A lower bound worked in full for H₂PC⁻, (4e, 4o)

The model geometry is planar C2v, with these bond lengths in Å: C–P 1.63; each P–H 1.48. Angle: H1–P–H2 94°. H is the Coulomb Hamiltonian of 4 electrons in the 4 natural orbitals of a ¹A₁ CASSCF/def2-SVP solution, with 10 inner orbitals (6 a₁, 1 b₁, 3 b₂) kept full.

Orbitals (C2v labels; main atomic weights):
1 (a₁): σ(C–P); C 2p 55%, P 3p 18%
2 (b₁): π(C–P); P 3p 75%, C 2p 25%
3 (b₁): π*(C–P); C 2p 71%, P 3p 25%
4 (a₁): σ*(C–P); C 2p 35%, P 3s 30%, non-valence 13%

With E_pq = Σ_σ a†_pσ a_qσ, and leaving out the constant energy of the nuclei and inner orbitals, H = Σ h_pq E_pq + ½ Σ (pq|rs)(E_pq E_rs − δ_qr E_ps). The integrals below, rounded to whole millihartrees (mEh), define this finite model, whose lower bounds say nothing about the continuum. Those not related to them by permutation symmetry are zero.
h₁₁ = −1431, h₂₂ = −1203, h₃₃ = −1020, h₄₄ = −932, h₁₄ = −101, h₂₃ = −65
(11|11) = 471, (22|22) = 380, (33|33) = 445, (44|44) = 434, (11|22) = 371, (11|33) = 405, (11|44) = 426, (22|33) = 366, (22|44) = 377, (33|44) = 399
(12|12) = 34, (13|13) = 15, (14|14) = 98, (23|23) = 95, (24|24) = 44, (34|34) = 33
(11|14) = 75, (11|23) = 47, (12|13) = 1, (12|24) = −25, (12|34) = 27, (13|24) = 15, (13|34) = 1, (14|22) = −2, (14|23) = 77, (14|33) = 70, (14|44) = 48, (22|23) = −13, (23|33) = 63, (23|44) = 14, (24|34) = −22

Enclose its lowest singlet energy E by a trial state and a certificate short enough to check.

Energy bounds are rounded outwards (lower ones down, upper ones up), and floors on eigenvalues and the certificate's constant are rounded down. Gaps come from the printed energies.

The determinant Φ with occupations |2200⟩ has E₀ = 2h₁₁ + 2h₂₂ + (11|11) + (22|22) + 4(11|22) − 2(12|12) = −3001. These orthogonal functions have its spin:
E₃₂E₄₁Φ, with squared norm 4 and coupling to Φ −2(13|24) + 4(14|23) = 278
E₃₂²Φ/2, with coupling to Φ (23|23) = 95, lies −2h₂₂ + 2h₃₃ − (22|22) + (33|33) − 4(11|22) + 4(11|33) + 2(12|12) − 2(13|13) = 605 above it
E₄₁²Φ/2, with coupling to Φ (14|14) = 98
E₄₂²Φ/2, with coupling to Φ (24|24) = 44
E₃₁²E₄₂²Φ/4, with coupling to Φ 0
On Φ and these, H − E₀ has the lower triangle [0; 278, 3556; 95, 254, 605; 98, 254, 0, 965; 44, −84, 33, 34, 688; 0, 278, 98, 95, 15, 1506]. The coefficients 1, −0.06, −0.12, −0.08, −0.06, 0.02 give E ≤ −3001 − 41.536/1.0392 ≤ −3040.96. Full CI, which is numerically exact, gives E ≤ −3044.125, so the correlation energy E₀ − E is 43.125 mEh.

On 4 electrons, H is a sum over pairs of K = (h + h′)/3 + v, where h and h′ act on the pair's two electrons and v is their repulsion. A singlet has on average 3 singlet and 3 triplet pairs. Each costs at least K's lowest eigenvalue for its spin (the D condition). The normalized pair 11 has 2×(−1431)/3 + 471 = −483.0, and 12 has (−1431 − 1203)/3 + 371 ± 34. Here are K's blocks, as rounded lower triangles, each with a floor on its eigenvalues that was proved by exact elimination.
Singlet 11, 14, 22, 23, 33, 44: [−483.0; 58.5, −263.7; 34.0, −35.4, −422.0; 1.4, 42.0, −49.0, −280.0; 15.0, 1.4, 95.0, 58.5, −235.0; 98.0, 20.3, 44.0, −31.1, 33.0, −187.3] ≥ −534.0
Singlet 12, 13, 24, 34: [−473.0; 26.3, −397.0; −60.7, 104.0, −290.7; 92.0, 37.3, −29.7, −218.7] ≥ −530.5
Triplet 12, 13, 24, 34: [−541.0; 24.3, −427.0; 10.7, −50.0, −378.7; −62.0, −35.3, 14.3, −284.7] ≥ −559.6
Triplet 14, 23: [−459.7; 12.0, −470.0] ≥ −478.0
So E ≥ −3×534.0 − 3×559.6 = −3280.8, a gap of 549% of the correlation energy.

Holes give the Q condition. The full shell has the Fock elements F₁₁ = −1431 + 471 + 2×371 − 34 + 2×405 − 15 + 2×426 − 98 = 1297, F₂₂ = −1203 + 380 + 2×371 − 34 + 2×366 − 95 + 2×377 − 44 = 1232, F₃₃ = −1020 + 445 + 2×405 − 15 + 2×366 − 95 + 2×399 − 33 = 1622, F₄₄ = −932 + 434 + 2×426 − 98 + 2×377 − 44 + 2×399 − 33 = 1731, F₁₄ = 182 and F₂₃ = 128, and the energy tr(h + F) = 1296. Its 4 holes have −F for h and the same repulsion, and form 3 singlet and 3 triplet pairs.
Singlet 11, 14, 22, 23, 33, 44: [−393.7; 20.3, −485.3; 34.0, −35.4, −441.3; 1.4, 42.0, −78.7, −490.3; 15.0, 1.4, 95.0, 28.8, −636.3; 98.0, −17.9, 44.0, −31.1, 33.0, −720.0] ≥ −759.9
Singlet 12, 13, 24, 34: [−438.0; 5.3, −553.0; −87.7, 104.0, −566.7; 92.0, 10.3, −50.7, −685.7] ≥ −726.8
Triplet 12, 13, 24, 34: [−506.0; 3.3, −583.0; 37.7, −50.0, −654.7; −62.0, −8.3, −6.7, −751.7] ≥ −766.8
Triplet 14, 23: [−681.3; 12.0, −680.3] ≥ −692.9
So E ≥ 1296 − 3×759.9 − 3×766.8 = −3284.1, a gap of 556%.

Subtracting squares first does better. Let γ_pq = ⟨E_pq⟩ and Γ_pq,rs = Σ_στ ⟨a†_pσ a†_qτ a_sτ a_rσ⟩ = Γ_qp,sr = Γ_rs,pq in a real state, so that ⟨H⟩ = Σ h_pq γ_pq + ½ Σ (pr|qs) Γ_pq,rs. ‖B‖² is ⟨B†B⟩ summed over any spin components, P†_pq = a†_p↑a†_q↓ + a†_q↑a†_p↓ (one term if p = q), and T†_pq creates a normalized triplet pair.
s₁ = ‖P†₂₂ + 0.56P†₁₁ + 0.19P†₃₃ + 0.15P†₄₄‖² = 1.3722 − 0.3136γ₁₁ − γ₂₂ − 0.0361γ₃₃ − 0.0225γ₄₄ + 0.1568Γ₁₁,₁₁ + 0.5Γ₂₂,₂₂ + 0.01805Γ₃₃,₃₃ + 0.01125Γ₄₄,₄₄ + 0.56Γ₁₁,₂₂ + 0.1064Γ₁₁,₃₃ + 0.084Γ₁₁,₄₄ + 0.19Γ₂₂,₃₃ + 0.15Γ₂₂,₄₄ + 0.0285Γ₃₃,₄₄
s₂ = ‖T†₁₄‖² = 3 − 1.5γ₁₁ − 1.5γ₄₄ + 0.5Γ₁₄,₁₄ − 0.5Γ₁₄,₄₁
s₃ = ‖E₁₄ + 0.64E₂₃ + 0.24E₃₂ + 0.19E₄₁‖² = 0.0361γ₁₁ + 0.0576γ₂₂ + 0.4096γ₃₃ + γ₄₄ + 1.0361Γ₁₄,₄₁ + 0.4672Γ₂₃,₃₂ + 0.38Γ₁₁,₄₄ + 0.7232Γ₁₂,₄₃ + 1.3712Γ₁₃,₄₂ + 0.3072Γ₂₂,₃₃
s₄ = ‖P†₁₂ − 0.72P†₂₄ + 0.11P†₃₄ − 0.04P†₁₃‖² = 3.0642 − 1.0016γ₁₁ − 1.5184γ₂₂ − 0.0137γ₃₃ − 0.5305γ₄₄ + 1.4488γ₁₄ + 0.2384γ₂₃ + Γ₁₂,₁₂ + Γ₁₂,₂₁ + 0.0016Γ₁₃,₁₃ + 0.0016Γ₁₃,₃₁ + 0.5184Γ₂₄,₂₄ + 0.5184Γ₂₄,₄₂ + 0.0121Γ₃₄,₃₄ + 0.0121Γ₃₄,₄₃ − 0.08Γ₁₂,₁₃ − 1.44Γ₁₂,₂₄ − 0.08Γ₁₂,₃₁ + 0.22Γ₁₂,₃₄ − 1.44Γ₁₂,₄₂ + 0.22Γ₁₂,₄₃ + 0.0576Γ₁₃,₂₄ − 0.0088Γ₁₃,₃₄ + 0.0576Γ₁₃,₄₂ − 0.0088Γ₁₃,₄₃ − 0.1584Γ₂₄,₃₄ − 0.1584Γ₂₄,₄₃
s₅ = ‖P†₂₂ − 0.54P†₂₃ − 0.25P†₁₄ + 0.12P†₃₃‖² = 1.7226 − 0.0625γ₁₁ − 1.2916γ₂₂ − 0.306γ₃₃ − 0.0625γ₄₄ + 1.2096γ₂₃ + 0.0625Γ₁₄,₁₄ + 0.0625Γ₁₄,₄₁ + 0.5Γ₂₂,₂₂ + 0.2916Γ₂₃,₂₃ + 0.2916Γ₂₃,₃₂ + 0.0072Γ₃₃,₃₃ − 0.5Γ₁₄,₂₂ + 0.27Γ₁₄,₂₃ + 0.27Γ₁₄,₃₂ − 0.06Γ₁₄,₃₃ − 1.08Γ₂₂,₂₃ + 0.12Γ₂₂,₃₃ − 0.1296Γ₂₃,₃₃
s₆ = ‖P†₁₁ + 0.28P†₁₄ + 0.12P†₄₄‖² = 1.1712 − 1.0784γ₁₁ − 0.0928γ₄₄ − 0.6272γ₁₄ + 0.5Γ₁₁,₁₁ + 0.0784Γ₁₄,₁₄ + 0.0784Γ₁₄,₄₁ + 0.0072Γ₄₄,₄₄ + 0.56Γ₁₁,₁₄ + 0.12Γ₁₁,₄₄ + 0.0672Γ₁₄,₄₄
s₇ = ‖E₂₄ + 0.25E₂₁ + 0.09E₄₂‖² = 0.0625γ₁₁ + 0.0081γ₂₂ + γ₄₄ + 0.5γ₁₄ + 0.0625Γ₁₂,₂₁ + 1.0081Γ₂₄,₄₂ + 0.5Γ₁₂,₂₄ + 0.045Γ₁₄,₂₂ + 0.18Γ₂₂,₄₄
s₈ = ‖E₁₃ − 0.33E₄₃‖² = 1.1089γ₃₃ + Γ₁₃,₃₁ + 0.1089Γ₃₄,₄₃ − 0.66Γ₁₃,₃₄
s₉ = ‖P†₁₃ + 0.02P†₁₂ + 0.02P†₃₄ − 0.02P†₂₄‖² = 2.0024 − 1.0004γ₁₁ − 0.0008γ₂₂ − 1.0004γ₃₃ − 0.0008γ₄₄ − 0.0392γ₁₄ − 0.0392γ₂₃ + 0.0004Γ₁₂,₁₂ + 0.0004Γ₁₂,₂₁ + Γ₁₃,₁₃ + Γ₁₃,₃₁ + 0.0004Γ₂₄,₂₄ + 0.0004Γ₂₄,₄₂ + 0.0004Γ₃₄,₃₄ + 0.0004Γ₃₄,₄₃ + 0.04Γ₁₂,₁₃ − 0.0008Γ₁₂,₂₄ + 0.04Γ₁₂,₃₁ + 0.0008Γ₁₂,₃₄ − 0.0008Γ₁₂,₄₂ + 0.0008Γ₁₂,₄₃ − 0.04Γ₁₃,₂₄ + 0.04Γ₁₃,₃₄ − 0.04Γ₁₃,₄₂ + 0.04Γ₁₃,₄₃ − 0.0008Γ₂₄,₃₄ − 0.0008Γ₂₄,₄₃

In ⟨H⟩ − 56s₁ − 75s₂ − 171s₃ − 60s₄ − 108s₅ − 107.8s₆ − 83.4s₇ − 56.2s₈ − 3s₉, these coefficients change:
constant: −1.3722×56 − 3×75 − 3.0642×60 − 1.7226×108 − 1.1712×107.8 − 2.0024×3 ≥ −804
γ₁₁: −1431 + 0.3136×56 + 1.5×75 − 0.0361×171 + 1.0016×60 + 0.0625×108 + 1.0784×107.8 − 0.0625×83.4 + 1.0004×3 ≈ −1126.23
γ₂₂: −1203 + 56 − 0.0576×171 + 1.5184×60 + 1.2916×108 − 0.0081×83.4 + 0.0008×3 ≈ −926.93
γ₃₃: −1020 + 0.0361×56 − 0.4096×171 + 0.0137×60 + 0.306×108 − 1.1089×56.2 + 1.0004×3 ≈ −1113.47
γ₄₄: −932 + 0.0225×56 + 1.5×75 − 171 + 0.5305×60 + 0.0625×108 + 0.0928×107.8 − 83.4 + 0.0008×3 ≈ −1024.05
γ₁₄: −202 − 1.4488×60 + 0.6272×107.8 − 0.5×83.4 + 0.0392×3 ≈ −262.9
γ₂₃: −130 − 0.2384×60 − 1.2096×108 + 0.0392×3 ≈ −274.82
Γ₁₁,₁₁: 235.5 − 0.1568×56 − 0.5×107.8 ≈ 172.82
Γ₁₂,₁₂: 371 − 60 − 0.0004×3 ≈ 311
Γ₁₂,₂₁: 34 − 60 − 0.0625×83.4 − 0.0004×3 ≈ −31.21
Γ₁₃,₁₃: 405 − 0.0016×60 − 3 ≈ 401.9
Γ₁₃,₃₁: 15 − 0.0016×60 − 56.2 − 3 ≈ −44.3
Γ₁₄,₁₄: 426 − 0.5×75 − 0.0625×108 − 0.0784×107.8 ≈ 373.3
Γ₁₄,₄₁: 98 + 0.5×75 − 1.0361×171 − 0.0625×108 − 0.0784×107.8 ≈ −56.87
Γ₂₂,₂₂: 190 − 0.5×56 − 0.5×108 = 108
Γ₂₃,₂₃: 366 − 0.2916×108 ≈ 334.51
Γ₂₃,₃₂: 95 − 0.4672×171 − 0.2916×108 ≈ −16.38
Γ₂₄,₂₄: 377 − 0.5184×60 − 0.0004×3 ≈ 345.89
Γ₂₄,₄₂: 44 − 0.5184×60 − 1.0081×83.4 − 0.0004×3 ≈ −71.18
Γ₃₃,₃₃: 222.5 − 0.01805×56 − 0.0072×108 ≈ 220.71
Γ₃₄,₃₄: 399 − 0.0121×60 − 0.0004×3 ≈ 398.27
Γ₃₄,₄₃: 33 − 0.0121×60 − 0.1089×56.2 − 0.0004×3 ≈ 26.15
Γ₄₄,₄₄: 217 − 0.01125×56 − 0.0072×107.8 ≈ 215.59
Γ₁₁,₁₄: 150 − 0.56×107.8 ≈ 89.63
Γ₁₁,₂₂: 34 − 0.56×56 = 2.64
Γ₁₁,₃₃: 15 − 0.1064×56 ≈ 9.04
Γ₁₁,₄₄: 98 − 0.084×56 − 0.38×171 − 0.12×107.8 = 15.38
Γ₁₂,₁₃: 94 + 0.08×60 − 0.04×3 = 98.68
Γ₁₂,₂₄: −50 + 1.44×60 − 0.5×83.4 + 0.0008×3 ≈ −5.3
Γ₁₂,₃₁: 2 + 0.08×60 − 0.04×3 = 6.68
Γ₁₂,₃₄: 30 − 0.22×60 − 0.0008×3 ≈ 16.8
Γ₁₂,₄₂: −4 + 1.44×60 + 0.0008×3 ≈ 82.4
Γ₁₂,₄₃: 154 − 0.7232×171 − 0.22×60 − 0.0008×3 ≈ 17.13
Γ₁₃,₂₄: 54 − 0.0576×60 + 0.04×3 ≈ 50.66
Γ₁₃,₃₄: 2 + 0.0088×60 + 0.66×56.2 − 0.04×3 = 39.5
Γ₁₃,₄₂: 154 − 1.3712×171 − 0.0576×60 + 0.04×3 ≈ −83.81
Γ₁₃,₄₃: 140 + 0.0088×60 − 0.04×3 ≈ 140.41
Γ₁₄,₂₂: −50 + 0.5×108 − 0.045×83.4 ≈ 0.25
Γ₁₄,₂₃: 54 − 0.27×108 = 24.84
Γ₁₄,₃₂: 30 − 0.27×108 = 0.84
Γ₁₄,₃₃: 2 + 0.06×108 = 8.48
Γ₁₄,₄₄: 96 − 0.0672×107.8 ≈ 88.76
Γ₂₂,₂₃: −26 + 1.08×108 = 90.64
Γ₂₂,₃₃: 95 − 0.19×56 − 0.3072×171 − 0.12×108 ≈ 18.87
Γ₂₂,₄₄: 44 − 0.15×56 − 0.18×83.4 ≈ 20.59
Γ₂₃,₃₃: 126 + 0.1296×108 ≈ 140
Γ₂₄,₃₄: 28 + 0.1584×60 + 0.0008×3 ≈ 37.51
Γ₂₄,₄₃: −44 + 0.1584×60 + 0.0008×3 ≈ −34.49
Γ₃₃,₄₄: 33 − 0.0285×56 ≈ 31.4
Sharing each, unrounded, among its equal moments gives new integrals, and a new K.
Singlet 11, 14, 22, 23, 33, 44: [−405.18; 1.41, −400.34; 2.64, 0.17, −401.95; 1.41, 12.84, −0.68, −362.01; 9.04, 6.00, 18.87, 34.22, −300.89; 15.38, 0.79, 20.59, −31.11, 31.40, −251.51] ≥ −407.27
Singlet 12, 13, 24, 34: [−404.60; 6.88, −388.96; −5.26, −16.57, −375.61; 16.96, 46.14, −44.30, −288.08] ≥ −407.27
Triplet 12, 13, 24, 34: [−342.17; 0.20, −300.36; −0.03, 67.24, −233.25; −0.17, −6.64, −9.80, −340.39] ≥ −342.31
Triplet 14, 23: [−286.59; 12.00, −329.24] ≥ −332.39
So E ≥ −804 − 3×407.27 − 3×342.31 = −3052.74, a gap of 20%, and with the short trial state −3052.74 ≤ E ≤ −3040.96.

What each square buys, with the weights optimized afresh each time:
square | E ≥ with those up to it | E ≥ with all but it
s₁ | −3262 | −3110.5
s₂ | −3216.3 | −3103.3
s₃ | −3185.5 | −3154.9
s₄ | −3150.9 | −3166.4
s₅ | −3101.8 | −3116.3
s₆ | −3081.9 | −3099.2
s₇ | −3068.7 | −3079.7
s₈ | −3052.3 | −3064.3
s₉ | −3052.2 | −3052.3

A semidefinite program over all squares of aa, a†a† and a†a (DQG) certifies −3045.713 (a gap of 3.7%, in 0.02 s). Adding T1 and T2′, the sums of two squares of cubic operators whose three-electron terms cancel, gives −3044.165 (a gap of 0.093%, in 0.05 s).